Heat-bath dynamics of the paths of a 3-state Markov chain

A doubly infinite sequence of the letters a, b, c is a stationary Markov chain, whose transition matrix is [[5,1,0], [2,0,4], [2,1,3]]/6. At rate 1 each site is redrawn given all the others. Bound the generator's gap Δ in equilibrium.

All bounds are rounded outwards (lower ones down, upper ones up). The percentage width comes from the printed bounds, as does the percentage after “at least”, which is rounded down.

Minus the generator is H = Σhᵢ, with projectors hᵢ = 1 − (conditional average over site i). In each context, with a dot for that site, the odds of a:b:c are
25:2:0 in a·a
5:0:4 in b·a
1:0:2 in b·b
5:1:3 in c·a
2:0:3 in c·b
0:4:9 in c·c
Elsewhere its value is forced.
The moves connect all fillings of 4 or more sites, so only constants are invariant.

Path coupling gives Δ ≥ κ if a one-site difference between two copies always heals faster, by κ, than it spreads. The same update rule extends to forbidden configurations, so the copies may pass through those. The difference heals at rate 1, and spreads at the total variation by which it shifts a neighbour's law. When the site beyond is a, b, c, that is:
difference | left | right | worst total
a/b | 2/27, 2/9, 4/15 | 4/9, 2/3, 1 | 19/15
a/c | 25/27, 5/9, 5/9 | 10/27, 3/5, 9/13 | 568/351
b/c | 1, 1/3, 2/5 | 1/9, 1/15, 4/13 | 17/13
So κ = 1 − 568/351 = −217/351, which fails.

On 2 free sites (in parentheses) between fixed ones, the slowest blocks of H are
a(aa,ab,ba,bc)a: [[4,−2,−2,0], [−25,25,0,0], [−25,0,37,−12], [0,0,−15,15]]/27, characteristic polynomial x(x − 1)(729x² − 1458x + 425), eigenvalues 0, (27 − 4√19)/27, 1, (27 + 4√19)/27
a(aa,ba,bc)b: [[2,−2,0], [−25,43,−18], [0,−9,9]]/27, characteristic polynomial x(81x² − 162x + 31), eigenvalues 0, (9 − 5√2)/9, (9 + 5√2)/9
b(aa,ca,cc)b: [[20,−20,0], [−25,52,−27], [0,−18,18]]/45, characteristic polynomial x(3x² − 6x + 2), eigenvalues 0, (3 − √3)/3, (3 + √3)/3
c(aa,ba,bc,ca,cc)b: [[260,−65,0,−195,0], [−325,910,−390,−195,0], [0,−195,600,0,−405], [−325,−65,0,741,−351], [0,0,−180,−234,414]]/585, characteristic polynomial x(x − 1)(x − 2)(1755x² − 3510x + 1147), eigenvalues 0, 0.411, 1, 1.59, 2
c(ab,bc,cb,cc)c: [[39,0,−39,0], [0,45,0,−45], [−26,0,71,−45], [0,−20,−20,40]]/65, characteristic polynomial x(x − 1)(845x² − 1690x + 531), eigenvalues 0, (65 − √1570)/65, 1, (65 + √1570)/65

A short certificate, checked exactly, is M = 0.4{h₁,h₂} + 0.32{h₂,h₃} + 0.19{h₃,h₄} + 0.09{h₄,h₅} + 0.7{h₁,h₃} + 0.2{h₂,h₄} + 0.1{h₃,h₅} + 0.8{h₁,h₄} + 0.2{h₂,h₅} + {h₁,h₅} + ΣᵢΣ_P aᵢ(P) Pᵢ ≥ 0, where h = ΣP, with one projector P for each context:
context | a₁, a₂, a₃, a₄, a₅ | 1 − Σa
a·a | 0.35, 0.3, 0.2, 0.1, 0.01 | 0.04
b·a | 0.18, 0.35, 0.25, 0.15, 0.03 | 0.04
b·b | 0.07, 0.35, 0.32, 0.17, 0.05 | 0.04
c·a | 0.2, 0.38, 0.22, 0.13, 0.03 | 0.04
c·b | 0.12, 0.35, 0.28, 0.16, 0.05 | 0.04
c·c | 0.05, 0.38, 0.28, 0.18, 0.07 | 0.04
The anticommutators have total weight 1 at each distance up to 4, as in H², and farther terms commute and have products ≥ 0. So the translates of M add up to at most H² − 0.04H, and Δ ≥ 0.04.

The transfer matrix on a, b, c is [[5,1,0], [2,0,4], [2,1,3]]/6. From (6x + 1)(2x − 1)(x − 1) = 0 its top eigenvalue is 1, with left vector (14, 3, 4) and right (1, 1, 1). So P(aa) = 5/9, P(ab) = 1/9, P(ba) = 1/21, P(bc) = 2/21, P(ca) = 4/63, P(cb) = 2/63, P(cc) = 2/21.

Upper bounds. A test function Σₓe^(ikx)uₓ gives Δ ≤ f/S, its Dirichlet form over its variance, per site. Below, [w] is 1 where the string w occurs and 0 elsewhere. For u = [a] − [c] at k = 0, f sums probability × rate × |change|² over one direction of each move that contributes: (c→a)a 4/63 × 5/9 × 4; a(b→a)a 1/27 × 25/27 × 1; b(c→a)b 1/63 × 1/3 × 4; c(b→a)a 2/189 × 5/9 × 1; c(c→a)b 1/63 × 2/5 × 4; c(c→b)a 2/63 × 1/9 × 1; c(c→b)c 1/21 × 4/13 × 1. S is the Fourier sum of the covariances at all distances. The best few distinct bounds from each length of string, with k the best multiple of π/2 or π/3 for each u:
u | mean | covariance at distance 0, 1, … | k | S | f | Δ ≤
[a] | 2/3 | 2/9, 1/9, 1/18 | 0 | 2/3 | 0.0871 | 0.131
[c] | 4/21 | 68/441, 26/441, 43/1323 | 0 | 412/1029 | 0.0651 | 0.163
[a] − [b] | 11/21 | 236/441, 6/49, 113/1323 | 0 | 380/343 | 0.226 | 0.204
[a] − [c] | 10/21 | 278/441, 53/147, 457/2646 | 0 | 702/343 | 0.246 | 0.121
[aa] | 5/9 | 20/81, 25/162, 25/324 | 0 | 70/81 | 130/729 | 13/63
[bc] | 2/21 | 38/441, −4/441, 2/1323 | π | 34/315 | 277/7371 | 0.349
[aaa] | 25/54 | 725/2916, 125/729, 625/5832 | 0 | 2975/2916 | 0.2877 | 0.282
[abc] | 2/27 | 50/729, −4/729, −4/729 | π | 158/2187 | 19/945 | 0.279
Optimizing u on 2, 3, 4, 5, 6 sites (4, 9, 20, 45, 101 parameters, 0.06 s) gives Δ ≤ 0.119, 0.117, 0.117, 0.117, 0.115 at k = 0, 0, 0, π, π.

Lower bounds. Let εₘ be the least nonzero level of m consecutive terms with the worst fixed boundary. Terms more than 1 apart commute, so their products are ≥ 0, and ‖h‖ ≤ 1. Squaring the block and adding its translates, as Knabe did, then gives Δ ≥ (mεₘ − 1)/(m − 1), which no length below makes positive. More flexibly, a semidefinite program makes Σᵢⱼhᵢhⱼ/(m − |i − j|) − γΣhᵢ/m + Y⊗1 − 1⊗Y ≥ 0 on the block, where Y acts on the excited states of m − 1 terms, within each class of strings that they connect. Over all translates Y cancels and only distant products are missing, so H² ≥ γH and Δ ≥ γ.
m | largest matrix | εₘ ≥ | that boundary | unknowns in Y | γ | seconds
2 | 7 | 0.2143 | a…b | 8 | fails (≈ −0.091) | 0.02
3 | 16 | 0.0791 | a…c | 62 | 0.00364 | 0.04
4 | 36 | 0.0130 | a…c | 366 | 0.0462 | 0.1
5 | 81 | 0.0222 | a…c | 1983 | 0.0928 | 2
6 | 182 | 0.0276 | a…c | – | not run | 0.05
7 | 409 | 0.0305 | a…c | – | not run | 0.3

What mattered at m = 5. Each version of that inequality is limited by a worst block state (uncertified), whose products at distance 0, 1, … add up to about the best γ, in units of its energy. With Y = 0 it has 6, 24, 36, 26, 8% of its energy on successive terms, whereas Y forces equal shares.
version | % of its energy in the leading contexts | products by distance | γ
Y = 0 | b·a: 27, c·b: 26, c·c: 21, a·a: 16, the rest: 10 | 1.000, −1.226, 0.005, 0.002, 0.0004 | none
no products beyond distance 1 | b·a: 30, a·a: 20, c·b: 19, c·a: 16, the rest: 15 | 1.0000, −0.9490 | 0.0509
full | b·a: 33, a·a: 21, c·a: 18, c·b: 18, the rest: 10 | 1.0000, −0.9378, 0.0152, 0.0110, 0.0044 | 0.0928

So 0.0928 ≤ Δ ≤ 0.115, a width of 19% of the upper bound. The level ε₇ ≤ 0.0306, with <1, 2, 9, 24, 33, 24, 8% of its energy on successive terms, lies at least 67% below Δ: the ends put it inside the bulk gap.